The mean radius and mean inverse square radius of a valence electron in Hellmann's pseudopotential, for l = 3

One particle moves in the 3D continuum with H = −½∇² + V, where V = −1/r + 3 exp(−r/2)/r. Its lowest state with angular momentum l = 3 is ψ, with energy E₀. Enclose the mean radius ⟨r⟩ and the mean inverse square radius ⟨1/r²⟩, using trial functions that are r³ exp(−κr) times a polynomial of n terms. Bounds are rounded outwards. Widths are taken from the printed bounds; other table entries, intermediate steps and diagnostics use unrounded values.

The bound τ is rounded up, except where it multiplies another number. The table's energies E and the margin after “within” are rounded up too.

The core term is positive, so V ≥ −1/r, and the second l = 3 level is at least that Coulomb problem's, β = −1/50.

Take the radial trial function φ = g = r³ exp(−r/5). Averages over the density g²r² are [rᵏ exp(−μr)] = (4/615234375)(k + 8)!/(2/5 + μ)^(k + 9). Hφ = hg, with h = −1/(5r) − 1/50 + 3 exp(−r/2)/r. So E = [h] ≈ −1/100 − 1/50 + 0.0002283658 ≈ −0.029772, and [h²] ≈ 1/8750 + 1/2500 + 1/2500 − 1.174453×10⁻⁵ − 9.134633×10⁻⁶ + 3.996669×10⁻⁶ ≈ 0.000897403, which before rounding leaves the variance σ² ≈ 1.1053×10⁻⁵. By Temple and Eckart, φ's angle to ψ has tan θ ≤ τ = σ/(β − E) = 0.0033246/0.0097716 ≈ 0.34024.

A small angle alone does not bound an unbounded A. But expanding ⟨ψ|A|φ⟩ about either state shows that their means differ by at most τ(Δ + Δ_ψ), where Δ and Δ_ψ are the standard deviations of A in φ and ψ. For A = r, φ has ⟨A⟩ = 45/2 = 22.5 and ⟨A²⟩ = 1125/2, so Δ = 7.500. The gap limits ψ's spread: Aψ's excited part has the energy ½⟨A′²⟩, so Δ_ψ² ≤ ⟨A′²⟩/(2(β − E)) ≤ 7.154². So ⟨A⟩ ≤ 22.50 + 0.3402×(7.500 + 7.154) ≈ 27.49. From below, A ≥ 0 is enough (Weinhold): ⟨A⟩ ≥ ⟨ψ|A|φ⟩²/22.50 ≥ (22.50 − 0.3402×7.500)²/(22.50(1 + τ²)) ≈ 15.85.

For A = 1/r², Hardy's inequality for l = 3 gives A ≤ 8T/49. For l = 3, the kinetic energy T obeys T/2 − 1/r ≥ −1/16, so T ≤ 2(H + 1/16). The error δ = φ − ψ cos θ has ‖δ‖² ≤ τ²/(1 + τ²) = 0.104 and, by Temple, ⟨δ|H − E₀|δ⟩ = E − E₀ ≤ σ²/(β − E) = 0.001132. So ⟨δ|T|δ⟩ ≤ 2(0.00113 + 0.104×0.03273) ≈ 0.0091. In φ, ⟨A⟩ = 1/350 ≈ 0.002857, and since √⟨A⟩ is a norm, cos θ √⟨A⟩ in ψ is within 0.0385 of 0.05345. That gives [0.00022, 0.00943].

Each row takes the round κ with the least τ, in a range set by a numerical estimate of ⟨r⟩, with round coefficients up to n = 2 and Ritz vectors beyond, all evaluated in exact rationals. The times leave out the search:
n | κ | ms | E | σ | τ | ⟨r⟩ in φ | in ψ | ⟨1/r²⟩ in φ | in ψ
1 | 1/5 | 0.3 | −0.0297716 | 0.00332 | 0.341 | 22.50 | [15.8, 27.5] | 0.002857 | [0.00022, 0.00943]
2 | 3/10 | 0.6 | −0.0305947 | 0.00118 | 0.112 | 17.97 | [16.5, 19.4] | 0.004222 | [0.00269, 0.00617]
3 | no smaller τ found | – | – | – | – | – | – | – | –
4 | 3/10 | 3 | −0.0306571 | 0.000436 | 0.0410 | 18.69 | [18.1, 19.3] | 0.004016 | [0.00342, 0.00466]
6 | 3/10 | 5 | −0.0306577 | 9.95×10⁻⁵ | 0.00934 | 18.69 | [18.57, 18.81] | 0.004018 | [0.00388, 0.00416]
8 | 3/8 | 7 | −0.0306578 | 9.29×10⁻⁵ | 0.00872 | 18.69 | [18.57, 18.80] | 0.004018 | [0.00388, 0.00415]
12 | 2/5 | 16 | −0.0306578 | 2.15×10⁻⁶ | 0.000202 | 18.6862 | [18.6837, 18.6888] | 0.0040183 | [0.0040152, 0.0040213]

The last intervals are 0.027% and 0.15% of their middles wide. Finite differences (uncertified) give ⟨r⟩ = 18.69 and ⟨1/r²⟩ = 0.004018, and the rest of the spectrum from −0.0196, so β keeps 96% of the gap. The worked φ's true tan θ is 0.29, against 0.35. For ⟨r⟩, the true Δ_ψ is 6.04, against the last row's bound of 6.85.